Extinction rate of a population with one-way infection, pair annihilation and gap filling

Each site of an infinite chain is empty (0) or holds a particle (1). Strings of adjacent sites change as follows:
1 → 0 at rate 1
10 → 11 at rate 0.75
11 → 00 at rate 0.5
101 → 111 at rate 1
Bound the gap α above the empty state: the supremum of the rates at which the mean particle number decays exponentially from every finite start.

Bounds are rounded outwards (lower ones down, upper ones up). The percentage width comes from the printed bounds.

Let [w] count the occurrences of a pattern w, with * for any site, and let a prime denote the expected rate of change. Empty sites can be eliminated, as in [10] = [1] − [11]. Then
[1]′ = −0.25[1] − 1.75[11] + [1*1] − [111]
[11]′ = 0.75[1] − 3.25[11] + 2.75[1*1] − 3.75[111]
[1*1]′ = 0.75[11] − 2[1*1] − 1.75[111] + 0.75[1**1] + 0.5[1*11] − 0.25[11*1] − 2[1111]
[111]′ = 0.75[11] + 1.75[1*1] − 6.5[111] + 1.75[1*11] + [11*1] − 3.75[1111]

Lower bounds. These equations need not close. It is enough to find a combination F, at least a multiple of the particle number, with F′ ≤ −γF in every finite configuration; then α ≥ γ.
- F = [1] has F′ = −0.25[1] − 1.75[11] + [1*1] − [111]. On the configurations 1, 11, 101, 111, 1001, 1011, 1101, 1111, −F′/F is 0.25, 1.13, −0.25, 1.42, 0.25, 0.50, 0.50, 1.56. In general −F′ + 0.75F = 2.75[11] + [001] ≥ 0, which does not show decay.
- F = 15[1] − 7[11] = 8[1] + 7[01] has F′ = −9[1] − 3.5[11] − 4.25[1*1] + 11.25[111]. On the configurations 1, 11, 101, 111, 1001, 1011, 1101, 1111, −F′/F is 0.60, 0.93, 0.74, 0.87, 0.60, 0.91, 0.91, 0.83. In general −F′ − 0.6F = 0.7[11] + 7[011] + 4.25[101] ≥ 0, so α ≥ 0.6.
- F = 30[1] − 19[11] − [1*1] + 5[111] = 15[1] + 10[01] + [001] + 4[010] has F′ = −21.75[1] + 12.25[11] − 11.5[1*1] + 10.5[111] − 0.75[1**1] + 8.25[1*11] + 5.25[11*1] − 16.75[1111]. On the configurations 1, 11, 101, 111, 1001, 1011, 1101, 1111, −F′/F is 0.73, 0.76, 0.93, 0.75, 0.74, 0.81, 0.86, 0.79. In general −F′ − 0.72F = 0.15[1] + 0.49[11] + 0.22[101] + 4.5[0101] + 0.94[0110] + 0.75[1001] + 7.5[1010] + 3.06[1111] ≥ 0, so α ≥ 0.72.

Upper bounds. Ending the process once its particles span more than 3 sites only speeds the decay. The shapes 1, 11, 101, 111 then have the generator G = [[−1.75,0.75,0,0], [2,−3.25,0,0.75], [2,0,−4.5,1.75], [1,2,1,−4.75]]. The vector f = (22, 26, 24, 25) has −Gf = (19, 21.75, 20.25, 20.75) ≤ 0.864f, so α ≤ 0.864. Widths 2, 4, 6, 9, 12 with f optimized give 1.07, 0.788, 0.7546, 0.74956, 0.749296 (the last in 4 s).

An F with F′ ≥ −γF likewise gives α ≤ γ. Linear programs over the patterns up to each length, verified in integers, give:
length | α ≥ | α ≤ | seconds
1 | fails (≈ −0.75) | 2.00 | 0.2
2 | 0.610 | 1.03 | 0.2
3 | 0.737 | 0.864 | 0.2
4 | 0.7467 | 0.778 | 0.3
5 | 0.74906 | 0.7583 | 0.4
6 | 0.749250 | 0.7524 | 1
8 | 0.749270 | 0.74967 | 14

So 0.749270 ≤ α ≤ 0.749296, a width of 0.0035% of the upper bound. Of the lengths tried, 2 is the first to prove exponential extinction.